Sharing the kinetic energy among the terms of the potential 4 ln r + 0.25r⁴ + r⁶ in two dimensions

In the continuum in two dimensions, H = −∇² + V(r) (ħ = 1, mass ½), with V(r) = 4 ln r + 0.25r⁴ + r⁶. Bound the lowest level E for |m| = 1, |m| = 2 and |m| = 4 by splitting H into three one-term problems. Errors, in brackets, are relative to the kinetic energy.

Bounds are rounded outwards (lower ones down, upper ones up), and the scaled levels ε are rounded down. Errors come from the printed numbers.

Give each term a share x of T = −∇². The lowest level of a sum is at least the sum of the lowest levels, which by scaling are 4[ε − ½ ln(4/x)] for 4 ln r, 0.25^(1/3) x^(2/3) ε for 0.25r⁴ and x^(3/4) ε for r⁶. Each ε is the level for coefficients of unit size. It depends on λ, where the centrifugal term is (λ² − ¼)/r². Validated node counts bound ε from below. The best shares make ⟨T⟩ equal in the pieces' own ground states. Next, λ²/r² can have its own shares y, so that a piece's kinetic part is proportional to x(−d²/dr² − 1/(4r²)) + yλ²/r², and its own λ is λ√(y/x). The best y make the pieces agree on ⟨1/r²⟩ too. Moments are uncertified, as is a piece's slack, which is its energy in the true state minus its lowest level. Errors are measured from the middle of the true level's interval.

For |m| = 1, λ = 1, and the true level has 5.6046 < E < 5.6047, ⟨T⟩ ≈ 5.50 and ⟨1/r²⟩ ≈ 2.67. With ε = 1.38618, 5.39422 and 6.29849, equal shares give 0.575 + 1.634 + 2.763, or E ≥ 4.97 (12%), and ⟨T⟩ ≈ 6.00, 3.27 and 6.22. Shares 0.367, 0.0716 and 0.5614 give 0.767 + 0.586 + 4.085, or E ≥ 5.43 (3.2%), with ⟨T⟩ ≈ 5.45, 5.46 and 5.46, and ⟨1/r²⟩ ≈ 3.16, 2.51 and 2.39. With both kinds of share:
term | x | y | own λ | ε | level | ⟨1/r²⟩ | share of slack
4 ln r | 0.24 | 0.4921 | 1.4319 | 1.60999 | 0.8131 | 2.70 | 76%
0.25r⁴ | 0.079 | 0.0619 | 0.88518 | 5.01685 | 0.5819 | 2.70 | 1%
r⁶ | 0.681 | 0.446 | 0.80927 | 5.52532 | 4.1421 | 2.70 | 23%
This sums to E ≥ 5.537 (1.2%), so y removes 61% of the error. The radial function r exp(−½(r/b)²) has ⟨H⟩ ≈ 2/b² + 0.845569 + 4 ln b + 1.5b⁴ + 24b⁶. At b = 0.596 that is 5.6304 − 1.2245 + 0.1893 + 1.0757, so E ≤ 5.671 (1.2%). The radial function r exp(−½(r/b)^2.3) has ⟨H⟩ ≈ 2.56709/b² + 0.415885 + 4 ln b + 0.88499b⁴ + 10.3021b⁶. At b = 0.683 that is 5.5030 − 1.1092 + 0.1926 + 1.0458, so E ≤ 5.633 (0.52%).

For |m| = 2, λ = 2, and the true level has 11.0493 < E < 11.0494, ⟨T⟩ ≈ 8.90 and ⟨1/r²⟩ ≈ 1.40. With ε = 1.84437, 8.92808 and 10.8219, equal shares give 2.408 + 2.704 + 4.747, or E ≥ 9.85 (13%), and ⟨T⟩ ≈ 6.00, 5.41 and 10.7. Shares 0.225, 0.0754 and 0.6996 give 1.622 + 1.004 + 8.278, or E ≥ 10.90 (1.7%), with ⟨T⟩ ≈ 8.89, 8.88 and 8.87, and ⟨1/r²⟩ ≈ 1.64, 1.39 and 1.34. With both kinds of share:
term | x | y | own λ | ε | level | ⟨1/r²⟩
4 ln r | 0.11 | 0.291 | 3.2530 | 2.22373 | 1.7078 | 1.41
0.25r⁴ | 0.077 | 0.0737 | 1.9567 | 8.76652 | 0.9995 | 1.41
r⁶ | 0.813 | 0.6353 | 1.7680 | 9.7058 | 8.3100 | 1.41
This sums to E ≥ 11.017 (0.36%), so y removes 78% of the error. The radial function r² exp(−½(r/b)^2.5) has ⟨H⟩ ≈ 4.67557/b² + 1.04464 + 4 ln b + 1.20756b⁴ + 14.3602b⁶. At b = 0.725 that is 8.8953 − 0.2417 + 0.3336 + 2.0854, so E ≤ 11.073 (0.27%).

For |m| = 4, λ = 4, and the true level has 23.2097 < E < 23.2098, ⟨T⟩ ≈ 17.3 and ⟨1/r²⟩ ≈ 0.821. With ε = 2.39627, 17.0776 and 21.9019, equal shares give 4.615 + 5.172 + 9.608, or E ≥ 19.3 (23%), and ⟨T⟩ ≈ 6.00, 10.3 and 21.6. Shares 0.116, 0.0713 and 0.8127 give 2.504 + 1.850 + 18.747, or E ≥ 23.10 (0.63%), with ⟨T⟩ ≈ 17.2, 17.3 and 17.3, and ⟨1/r²⟩ ≈ 0.915, 0.832 and 0.808. With both kinds of share:
term | x | y | own λ | ε | level | ⟨1/r²⟩
4 ln r | 0.044 | 0.138 | 7.0839 | 2.89977 | 2.5794 | 0.823
0.25r⁴ | 0.066 | 0.0731 | 4.2097 | 18.0018 | 1.8521 | 0.821
r⁶ | 0.89 | 0.7889 | 3.7660 | 20.4801 | 18.7661 | 0.821
This sums to E ≥ 23.197 (0.074%), so y removes 88% of the error. The radial function r⁴ exp(−½(r/b)^2.6) has ⟨H⟩ ≈ 9.18314/b² + 1.86381 + 4 ln b + 2.1925b⁴ + 31.506b⁶. At b = 0.728 that is 17.3272 + 0.5940 + 0.6158 + 4.6901, so E ≤ 23.228 (0.11%).